Bounds on the magnetization of the ionic Hubbard model on the orthogonal-dimer chain at n = 1

Spin-½ electrons move on an infinite one-dimensional lattice with sites A, B, C and D in each cell. Each cell's bonds, with the far end's cell offset in brackets, are of three types:
  α (sides): A–B, A–C, B–D, C–D, with t = 1
  β (dimers): B–C, with t = 2
  γ (dimers): D–A(1), with t = 2
Each site has three bonds.

  H = −Σ_bonds t T_ij + Σ_sites [U d_i + ε n_i],

with T_ij = Σ_σ (c†_iσ c_jσ + h.c.), n_i = n_i↑ + n_i↓ and d_i = n_i↑ n_i↓. Here U = 16; ε = 1 on A and D; ε = −1 on B and C. There is n = 1 electron per site. Let m be twice the total Sᶻ per site, and e(m) the lowest energy per site at that m. How large can m be in a ground state, with and without a field term −b m?

Bounds are rounded outwards (lower ones down, upper ones up), and the lines' intercepts down. Percentages come from the printed numbers, and the percentage of saturation is rounded up.

Lower bounds come from Anderson's argument. In a symmetry-averaged state equivalent terms have equal means, so one cell of H − μ Σ n_i − 2bSᶻ has the same mean as any cluster operator h with the same total coefficient for each type of term. That mean is at least the lowest level of h over all particle numbers. The equivalent sites are A ~ D and B ~ C. The coefficients are optimized on the sites B0 C0 D0 A1, and then on A0 B0 C0 D0 A1 B1 C1 D1, there with T_ij and S_i·S_j allowed on further pairs (S_i the spin at i), in 9 s a point. Sites are named by position, so B1 is site B of cell 1. Upper bounds are from matrix-product states of bond dimension up to 56. The gap between the two is given relative to the energy 0.5311 that the lowest trial state gains over uncorrelated sites, filled at random so as to minimize just the on-site terms. These have energy 0.

At m = 1/4, with sites numbered from 1 as listed, the coefficients on four sites, at μ = 8.83 and b = 0.39, round to
  h = −4(T_13 + T_23)/2 − 2 T_12 − 2 T_34 + 32.59 d_3 − 0.59 d_4 + 32(d_1 + d_2)/2 − 15.94 n_3 + 0.28 n_4 − 19.66(n_1 + n_2)/2 − 0.98 Sᶻ_3 − 0.58 Sᶻ_4 − 1.56(Sᶻ_1 + Sᶻ_2)/2.
With 0, 1, 2, … electrons the lowest levels are about 0.00, −18.03, −29.95, −37.617, −37.618, −37.612, −33.16, −24.60, −6.64. The proved minimum gives e ≥ [−37.6176 + 8.83 × 4 + 0.39]/4 = −0.4769. A separate certificate, not shown, has less rounded coefficients, and its own minimum over all particle numbers gives −0.4766.

At m = 5/6, the coefficients on four sites, at μ = 8.483 and b = 0.733, round to
  h = −4(T_13 + T_23)/2 − 2 T_12 − 2 T_34 + 32.51 d_3 − 0.51 d_4 + 32(d_1 + d_2)/2 − 15.212 n_3 + 0.246 n_4 − 18.966(n_1 + n_2)/2 − 1.925 Sᶻ_3 − 1.007 Sᶻ_4 − 2.932(Sᶻ_1 + Sᶻ_2)/2.
The levels are about 0.00, −17.83, −28.94, −36.864, −36.864, −36.864, −32.17, −22.92, −3.86. The proved minimum gives e ≥ [−36.8643 + 8.483 × 4 + 0.733 × 10/3]/4 ≥ −0.1223.

The table's other lower bounds, including all those on 8 sites, come from separate certificates that are not shown. Unless stated otherwise, what follows uses the better lower bound in each row. Full polarization is m = 1. Each certificate holds at every m, as a line of slope b below e(m).
m | lower bound, 4 sites | lower bound, 8 sites | upper bound | gap | the better bound's line
0 | −0.5639 | −0.5315 | −0.5311 | 0.075% | −0.5315 − 0.004m
1/4 | −0.4766 | −0.4313 | −0.4263 | 0.94% | −0.5326 + 0.405m
1/2 | −0.3667 | −0.3113 | −0.3099 | 0.26% | −0.5673 + 0.512m
2/3 | −0.2445 | −0.2122 | −0.2096 | 0.49% | −0.6222 + 0.615m
3/4 | −0.1834 | −0.1606 | −0.1584 | 0.41% | −0.6406 + 0.64m
5/6 | −0.1223 | −0.1071 | −0.1062 | 0.17% | −0.6421 + 0.642m
The fully polarized state is a single product state, with e(1) = 0 exactly.

Without a field, no line may lie above a trial energy at the ground state's m. Here the state with m = 0 reaches −0.5311, so m ≤ (−0.5311 + 0.5326)/0.405 ≤ 0.01. That is 1% of saturation at most. By convexity and spin reversal e(0) is the minimum, so full polarization costs at least 0.0000 + 0.5311 = 0.5311 and at most 0.0000 + 0.5315 = 0.5315 per site. To beat the state with m = 5/6, saturation needs b ≥ (0.0000 + 0.1062)/(1/6) ≥ 0.637.

In a field, m minimizes e − bm. A line a + sm and a trial value Φ of e − bm then require a + (s − b)m ≤ Φ.
  At b = 0.1 the state with m = 0 reaches −0.5311, so m ≤ (−0.5311 + 0.5326)/(0.405 − 0.1) ≤ 0.01.
  At b = 0.3 the state with m = 0 reaches −0.5311, so m ≤ (−0.5311 + 0.5326)/(0.405 − 0.3) ≤ 0.02.
  At b = 0.4 the state with m = 0 reaches −0.5311, so m ≤ (−0.5311 + 0.5326)/(0.405 − 0.4) ≤ 0.30.
  At b = 0.5 the state with m = 1/2 reaches −0.5599, so m ≥ (−0.5599 + 0.5326)/(0.405 − 0.5) ≥ 0.28 and m ≤ (−0.5599 + 0.6222)/(0.615 − 0.5) ≤ 0.55.

Convexity also brackets the field that holds a given m between chords:
  m = 1/4: b ≥ (−0.4313 + 0.5311)/0.25 ≥ 0.39 and b ≤ (−0.3099 + 0.4313)/0.25 ≤ 0.49
  m = 1/2: b ≥ (−0.3113 + 0.4263)/0.25 ≥ 0.46 and b ≤ (−0.2096 + 0.3113)/(1/6) ≤ 0.62
  m = 2/3: b ≥ (−0.2122 + 0.3099)/(1/6) ≥ 0.58 and b ≤ (−0.1062 + 0.2122)/(1/6) ≤ 0.64
  m = 3/4: b ≥ (−0.1606 + 0.3099)/0.25 ≥ 0.59 and b ≤ (0.0000 + 0.1606)/0.25 ≤ 0.65
  m = 5/6: b ≥ (−0.1071 + 0.1584)/(1/12) ≥ 0.61 and b ≤ (0.0000 + 0.1071)/(1/6) ≤ 0.65